Order of two Bloch levels at M in a tetragonal lattice with space group P4₂/n

A particle in the infinite continuum has H = −∇² + V, with

V = C₁ + 1.5 C₂
C₁ = sin(2x + y) sin z + sin(x − 2y) sin z
C₂ = sin x sin 2z − sin y sin 2z

The coordinates are the phases bᵢ·r of the cell's reciprocal basis, so ∇² = ∂x² + ∂y² + 1.5∂z², with energies in units of ħ²b₁²/2m. Reciprocal vectors G = (h, j, l) have integer entries, and |G|² = h² + j² + 1.5l².

At Bloch vector k = (1/2, 1/2, 0), sector A is odd under (x, y, z) → (−y + π, x, −z + π). Sector B is odd under (−y, x + π, z + π). Bound their lowest levels, E_A and E_B, and Δ = E_B − E_A.

Bounds are rounded outwards (lower ones down, upper ones up), and each term in a sum's upper bound is rounded up. Percentages, and bounds on Δ for this V, come from the printed numbers.

Term by term V ≥ −(1×2 + 1.5×2) = −5, and subdividing the cell proves V ≥ v = −3.5.

Sector A has symmetrized waves of kinetic energy 0.5, 2, 2, …, of which seven are needed.

function | kinetic energy t | mean square
f₁ = sin(x/2 + y/2) − cos(x/2 − y/2) | 0.5 | 1
f₂ = cos(3x/2 + y/2) sin z − sin(x/2 − 3y/2) sin z | 4 | 1/2
f₃ = sin(3x/2 + 3y/2) sin z + cos(3x/2 − 3y/2) sin z | 6 | 1/2
f₄ = sin(5x/2 + y/2) sin z − cos(x/2 − 5y/2) sin z | 8 | 1/2
f₅ = cos(3x/2 + y/2) sin 2z + sin(x/2 − 3y/2) sin 2z | 8.5 | 1/2
f₆ = sin(3x/2 − y/2) sin 2z − cos(x/2 + 3y/2) sin 2z | 8.5 | 1/2
f₇ = cos(5x/2 + 3y/2) sin z + sin(3x/2 − 5y/2) sin z | 10 | 1/2

C₁f₁ = (1/2) f₂ − (1/2) f₃ − (1/2) f₄ − (1/2) f₇
C₂f₁ = −(1/2) f₅ − (1/2) f₆
Vf₁ = 0.5 f₂ − 0.5 f₃ − 0.5 f₄ − 0.75 f₅ − 0.75 f₆ − 0.5 f₇

So f₁ has energy θ = 0.5, and squared couplings (after normalization) w₂ = 0.5²/2 = 0.125, w₃ = 0.5²/2 = 0.125, w₄ = 0.5²/2 = 0.125, w₅ = 0.75²/2 = 0.28125, w₆ = 0.75²/2 = 0.28125 and w₇ = 0.5²/2 = 0.125. W = V − v is nonnegative with mean 3.5 in f₁, so Cauchy–Schwarz gives W ≥ |Wf₁⟩⟨Wf₁|/⟨f₁, Wf₁⟩ (Aronszajn). This rank-one term lifts the lowest level of −∇² + v from −3 to at least E, for any E between that and the next level, −1.5, at which Σ w/(t + v − E) ≤ 3.5²/(E + 3) − 3.5. At E = −1.51 the left side is 0.125/2.01 + 0.125/4.01 + 0.125/6.01 + 0.5625/6.51 + 0.125/8.01 ≤ 0.063 + 0.032 + 0.021 + 0.087 + 0.016 = 0.219 and the right is at least 4.721, so E_A ≥ −1.51. V averages 0 in f₂, so f₁ + u f₂ has energy (0.5 + 0.5 u + 2 u²)/(1 + 0.5 u²), and u = −0.14 gives E_A ≤ 0.47.

Sector B starts at t = 0.5, 2, 2, …, of which eight are needed.

function | t | mean square
g₁ = cos(x/2 + y/2) + sin(x/2 − y/2) | 0.5 | 1
g₂ = sin(3x/2 + y/2) sin z + cos(x/2 − 3y/2) sin z | 4 | 1/2
g₃ = cos(3x/2 + 3y/2) sin z + sin(3x/2 − 3y/2) sin z | 6 | 1/2
g₄ = cos(x/2 + y/2) sin 2z + sin(x/2 − y/2) sin 2z | 6.5 | 1/2
g₅ = cos(5x/2 + y/2) sin z − sin(x/2 − 5y/2) sin z | 8 | 1/2
g₆ = sin(3x/2 + y/2) sin 2z − cos(x/2 − 3y/2) sin 2z | 8.5 | 1/2
g₇ = cos(3x/2 − y/2) sin 2z + sin(x/2 + 3y/2) sin 2z | 8.5 | 1/2
g₈ = sin(5x/2 + 3y/2) sin z − cos(3x/2 − 5y/2) sin z | 10 | 1/2

C₁g₁ = (1/2) g₂ + (1/2) g₃ − (1/2) g₅ + (1/2) g₈
C₂g₁ = g₄ + (1/2) g₆ − (1/2) g₇
Vg₁ = 0.5 g₂ + 0.5 g₃ + 1.5 g₄ − 0.5 g₅ + 0.75 g₆ − 0.75 g₇ + 0.5 g₈

Here θ = 0.5, and w₂ = 0.5²/2 = 0.125, w₃ = 0.5²/2 = 0.125, w₄ = 1.5²/2 = 1.125, w₅ = 0.5²/2 = 0.125, w₆ = 0.75²/2 = 0.28125, w₇ = 0.75²/2 = 0.28125 and w₈ = 0.5²/2 = 0.125. Now W has mean 3.5, and E = −1.51 lies between −3 and −1.5. The sum is 0.125/2.01 + 0.125/4.01 + 1.125/4.51 + 0.125/6.01 + 0.5625/6.51 + 0.125/8.01 ≤ 0.063 + 0.032 + 0.250 + 0.021 + 0.087 + 0.016 = 0.469, against 3.5²/1.49 − 3.5 ≥ 4.721, so E_B ≥ −1.51. V averages 0 in g₄, so g₁ + u g₄ has energy (0.5 + 1.5 u + 3.25 u²)/(1 + 0.5 u²), and u = −0.24 gives E_B ≤ 0.32.

So far −1.98 ≤ Δ ≤ 1.83, which leaves the order open. Now let P project on a sector's n functions of least kinetic energy, listed above or not. Ritz's upper bound ignores the rest. Schur's lower bound keeps the couplings to them, but lowers V to −3.5 among them. Aronszajn's lowers W = V + 3.5 ≥ 0 to WP(PWP)⁻¹PW, and also bounds the second level, which Temple's inequality needs.

sector | n | Ritz (upper) | Schur | Aronszajn | Temple | (upper − best lower)/splitting | time
A | 1 | 0.50 | −1.51 | −1.51 | no bound | 1069% | 5 ms
A | 3 | 0.50 | −1.05 | −1.01 | no bound | 803% | 5 ms
A | 9 | 0.47 | 0.22 | 0.24 | −1.81 | 122% | 6 ms
A | 20 | 0.43 | 0.26 | 0.28 | −0.26 | 80% | 8 ms
A | 47 | 0.3345 | 0.3318 | 0.3319 | 0.3025 | 1.4% | 15 ms
A | 106 | 0.33268 | 0.33226 | 0.33227 | 0.32452 | 0.22% | 40 ms
A | 239 | 0.3323192 | 0.3323178 | 0.3323178 | 0.3322708 | 0.00074% | 0.2 s
B | 1 | 0.50 | −1.51 | −1.51 | no bound | 1069% | 5 ms
B | 3 | 0.50 | −1.06 | −1.01 | no bound | 803% | 5 ms
B | 9 | 0.47 | −0.15 | −0.04 | −7.57 | 271% | 7 ms
B | 20 | 0.24 | 0.08 | 0.10 | −0.96 | 74% | 9 ms
B | 47 | 0.1491 | 0.1434 | 0.1437 | 0.0193 | 2.9% | 16 ms
B | 106 | 0.1454 | 0.1442 | 0.1442 | 0.1129 | 0.64% | 42 ms
B | 239 | 0.1443603 | 0.1443542 | 0.1443543 | 0.1440032 | 0.0032% | 0.2 s

Hence −0.1879649 ≤ Δ ≤ −0.1879575, and B is lower. Among all the levels at this k (uncertified), E_A is shared by bands 3 and 4 and E_B is shared by bands 1 and 2.

First-order perturbation theory gives Δ = 0, missing the splitting. Second order gives 0.5 − 0.125/3.5 − 0.125/5.5 − 0.125/7.5 − 0.5625/8 − 0.125/9.5 ≈ 0.3414 for A, which is provably too high, by about 4.8% of |Δ|. For B it gives 0.5 − 0.125/3.5 − 0.125/5.5 − 1.125/6 − 0.125/7.5 − 0.5625/8 − 0.125/9.5 ≈ 0.1539, which is provably too high, by about 5.1% of |Δ|.

With λV in place of V, the two unrounded second-order sums predict Δ ≈ −0.1875 λ².

λ | predicted | certified Δ
−1 | −0.188 | [−0.188, −0.187]
0.25 | −0.0117 | [−0.0118, −0.0117]
0.5 | −0.0469 | [−0.0471, −0.0470]
1 | −0.188 | [−0.188, −0.187]
2 | −0.750 | [−0.627, −0.626]
4 | −3.00 | [−0.924, −0.911]